The order of the low levels of BH₃⁶⁺ (tall pyramid, R = 1.25 bohr)

Two electrons move in the continuum around fixed nuclei: H(1), H(2) and H(3) form an equilateral triangle of side R, and B is 3R/2 from each of them, where R = 1.25. In atomic units Ĥ = h₁ + h₂ + 1/r₁₂, with h = −∇²/2 − 5/r_B − 1/r_H(1) − 1/r_H(2) − 1/r_H(3). Energies omit the nuclear repulsion, 3·1/1.25 + 3·5/1.875 = 10.4. The point group is C3v, with B at (0, 0, 0.65), H(1) at (0.72, 0, −1.08), H(2) at (−0.36, 0.63, −1.08) and H(3) at (−0.36, −0.63, −1.08). Levels are numbered 1¹A₁, 2¹A₁, … in each sector. How much of their order can be proved?

Bounds are rounded outwards (lower ones down, upper ones up). Gaps come from the printed numbers.

The states of h below −1.85 are counted by the eigenvalues above 1 of its Birman–Schwinger kernel. Expanding that in 1540 Sturmians, with a bound on the rest, shows that eigenvalue number 23 is at most 0.98, so there are only 22: 8×a₁ + 7×e. Gaussian orbitals |i⟩ approximate those, and 5×a₁ + 4×e more allow for correlation. Bounds on their residuals prove h ≥ Σ eᵢ|i⟩⟨i| − 1.85(1 − P), where P projects on all 35. These are the main ones used below, with their radius about the centre of charge, their mean inverse distance from each kind of centre (which shows where they sit) and their e:

orbital | √⟨r²⟩ | ⟨1/r_B⟩ | ⟨1/r_H(1)⟩ | e
1a₁ | 0.731 | 5.00 | 0.53 | −14.118
2a₁ | 1.04 | 1.00 | 0.94 | −5.549
1e | 1.18 | 1.23 | 0.57 | −4.717
3a₁ | 1.55 | 1.30 | 0.42 | −4.356
4a₁ | 1.4 | 0.93 | 0.94 | −4.034
2e | 1.6 | 0.68 | 0.86 | −3.454
5a₁ | 2.1 | 0.60 | 0.55 | −2.809
3e | 1.9 | 0.62 | 0.52 | −2.756

Without repulsion a configuration has its bare energy, the sum of its e. A state with an electron outside P is only known to lie above −14.118 − 1.85 = −15.968, a ceiling on every bound from these orbitals. Bazley's projection restores part of the repulsion: by Cauchy–Schwarz, 1/r₁₂ is at least the operator that is (Q r₁₂ Q)⁻¹ on a set Q of configurations and 0 elsewhere, so that replacement lowers every level. Here Q holds all 1225 products, and the true Ĥ in the same space gives upper bounds (20 s). Each gap is relative to the level's distance below the one-electron ion at −14.102.

level | leading configuration (uncertified) | its bare energy | lower | upper | gap
1¹A₁ | (1a₁)² 98% | −14.118 − 14.118 = −28.236 | −25.527 | −25.223 | 2.7%
1³A₁ | 1a₁ 2a₁ 96% | −14.118 − 5.549 = −19.667 | −18.859 | −18.834 | 0.53%
2¹A₁ | 1a₁ 2a₁ 93% | −14.118 − 5.549 = −19.667 | −18.806 | −18.770 | 0.77%
1³E | 1a₁ 1e 94% | −14.118 − 4.717 = −18.835 | −17.823 | −17.790 | 0.89%
1¹E | 1a₁ 1e 89% | −14.118 − 4.717 = −18.835 | −17.754 | −17.706 | 1.3%
2³A₁ | 1a₁ 3a₁ 78% | −14.118 − 4.356 = −18.474 | −17.513 | −17.478 | 1.0%
3¹A₁ | 1a₁ 3a₁ 75% | −14.118 − 4.356 = −18.474 | −17.395 | −17.317 | 2.4%
3³A₁ | 1a₁ 4a₁ 75% | −14.118 − 4.034 = −18.152 | −17.346 | −17.306 | 1.2%
4¹A₁ | 1a₁ 4a₁ 71% | −14.118 − 4.034 = −18.152 | −17.261 | −17.199 | 2.0%
2³E | 1a₁ 2e 93% | −14.118 − 3.454 = −17.572 | −16.931 | −16.893 | 1.4%
2¹E | 1a₁ 2e 88% | −14.118 − 3.454 = −17.572 | −16.896 | −16.847 | 1.8%
4³A₁ | 1a₁ 5a₁ 96% | −14.118 − 2.809 = −16.927 | −16.401 | −16.364 | 1.6%
5¹A₁ | 1a₁ 5a₁ 95% | −14.118 − 2.809 = −16.927 | −16.390 | −16.347 | 1.9%
3³E | 1a₁ 3e 98% | −14.118 − 2.756 = −16.874 | −16.308 | −16.260 | 2.2%
3¹E | 1a₁ 3e 97% | −14.118 − 2.756 = −16.874 | −16.307 | −16.258 | 2.3%

The same calculation puts every other level at −16.042 or above, so exactly 5·1 + 3·2 + 4·3 + 3·6 = 41 states lie lower, counting each level's spin and spatial degeneracy. The proved order is 1¹A₁ < 1³A₁ < 2¹A₁ < 1³E < 1¹E < 2³A₁ < {3¹A₁, 3³A₁} < 4¹A₁ < {2³E, 2¹E} < {4³A₁, 5¹A₁} < {3³E, 3¹E}, with overlapping enclosures in braces.

Separate Temple–Lehmann bounds with correlated Gaussians, listed only where they beat Bazley's and at least halve the gap, narrow 1¹A₁ to [−25.2374809, −25.2374680], 1³A₁ to [−18.835518, −18.834918], 2¹A₁ to [−18.7801, −18.7711], 1³E to [−17.79763, −17.79414] and 3¹A₁ to [−17.358, −17.330].

Where one configuration makes up at least half of both a triplet and a singlet of the same symmetry, the best of these enclosures test Hund's rule. The means are those of the pure configuration in each spin:

configuration | levels | ⟨r₁₂⟩ | ⟨1/r₁₂⟩ | singlet − triplet | lower level
1a₁ 2a₁ | 1³A₁, 2¹A₁ | 1.36, 1.34 | 0.879, 0.997 | [0.054818, 0.064418] | triplet
1a₁ 1e | 1³E, 1¹E | 1.10, 1.04 | 1.11, 1.28 | [0.04014, 0.09163] | triplet
1a₁ 3a₁ | 2³A₁, 3¹A₁ | 1.13, 1.10 | 1.06, 1.27 | [0.120, 0.183] | triplet
1a₁ 4a₁ | 3³A₁, 4¹A₁ | 1.68, 1.66 | 0.793, 0.920 | [0.045, 0.147] | triplet
1a₁ 2e | 2³E, 2¹E | 1.86, 1.85 | 0.650, 0.687 | [−0.003, 0.084] | undecided
1a₁ 5a₁ | 4³A₁, 5¹A₁ | 2.11, 2.11 | 0.569, 0.590 | [−0.026, 0.054] | undecided
1a₁ 3e | 3³E, 3¹E | 1.87, 1.87 | 0.617, 0.621 | [−0.047, 0.050] | undecided